Frustrating spins 1 on a closed ladder of 4 rungs with crossed diagonals

All 8 sites have spin s = 1. H = Σ J Sᵢ·Sⱼ over 20 bonds:
J = 3 on 1–5
J = 1 on 1–2, 1–4, 1–6, 1–8, 2–3, 2–7, 3–4, 3–6, 3–8, 4–7, 6–7, 7–8
J = x on 2–5, 2–6, 3–7, 4–5, 4–8, 5–6, 5–8
As x rises from 0, bound the first point x* at which the ground state's total spin changes.

Bounds are rounded outwards (lower ones down, upper ones up), and the intercepts and slopes of the states' lines are rounded up. Percentages come from the printed bounds.

Write H = A + xB. For x ≤ 0, Lieb–Mattis applies to the sublattices {1,3,7} and {2,4,5,6,8}, of spins 3×1 = 3 and 5×1 = 5, so S = 2. Let E be the lowest energy with S = 2, and F that of the other 8 sectors. Certified diagonalization (<0.1 s) gives, at x = 0:
S | multiplets | energy ≥ | slope ⟨B⟩ ≤
0 | 91 | −13.275 | −0.506
1 | 232 | −16.076 | 1.457
2 | 280 | −18.723 | 6.543
3 | 238 | −15.982 | 6.598
4 | 154 | −12.260 | 6.688
5 | 76 | −7.512 | 6.799
The 3 sectors left out have energy ≥ −1.661.

Split B into solvable pieces, with S(…) summing spins:
  0.5 S(2,5,6)² ≥ 0; likewise S(4,5,8)²
  S₃·S₇ ≥ −1×(1 + 1) = −2
Subtract the squares' s(s+1) terms, 3×2 = 6. So B ≥ −2 − 6 = −8. By Weyl, F ≥ −16.076 − 8x while E's state at x = 0 gives E ≤ −18.722 + 6.543x, so x* ≥ 2.646/14.543 ≥ 0.181.

E and F are concave, so they lie above their chords and below their states' lines ⟨A⟩ + x⟨B⟩. The spin holds while one of E's lines is under F's chords, and has changed once one of F's lines is under E's chords. A coarse scan first finds the spin changed at x = 1, so start there.
x = 1: E ≥ −13.001 with line −13.073 + 0.074x, and F ≥ −15.001 (S = 1) with line −15.499 + 0.501x.
  −18.722 + 6.543x minus F's chord is −2.646 at 0 and 2.822 at 1, so x* ≥ 1×2.646/5.468 ≥ 0.48.
  −15.499 + 0.501x minus E's chord is 3.224 at 0 and −1.997 at 1, so x* ≤ 1×3.224/5.221 ≤ 0.62.
x = 0.55: E ≥ −15.267 with line −18.5 + 5.881x, and F ≥ −15.367 (S = 1) with line −15.958 + 1.077x.
  −18.5 + 5.881x minus F's chord is −2.424 at 0 and 0.10155 at 0.55, so x* ≥ 0.55×2.424/2.52555 ≥ 0.5278.
  −15.958 + 1.077x minus E's chord is 2.765 at 0 and −0.09865 at 0.55, so x* ≤ 0.55×2.765/2.86365 ≤ 0.5311.
x = 0.53: E ≥ −15.3842 with line −18.5244 + 5.9251x, and F ≥ −15.3884 (S = 1) with line −15.9688 + 1.0952x.
  −18.5244 + 5.9251x minus F's chord is −2.4484 at 0 and 0.004303 at 0.53, so x* ≥ 0.53×2.4484/2.452703 ≥ 0.5290.
  −15.9688 + 1.0952x minus E's chord is 2.7542 at 0 and −0.004144 at 0.53, so x* ≤ 0.53×2.7542/2.758344 ≤ 0.5293.

So 0.5290 ≤ x* ≤ 0.5293. The width is 0.057% of the lower end, and Weyl's bound reached 34% of that end. To first order in x, S = 1 would cross at (−16.076 + 18.723)/(6.543 − 1.457) ≈ 0.520. Classical spins start to cant near 0.429. Further diagonalization finds a ground state with S = 1 at x = 0.531 and 1; S = 0 or 1 (tied to rounding) at x = 1.5; S = 0 at x = 2 and 3; S = 1 at x = 5 and 10.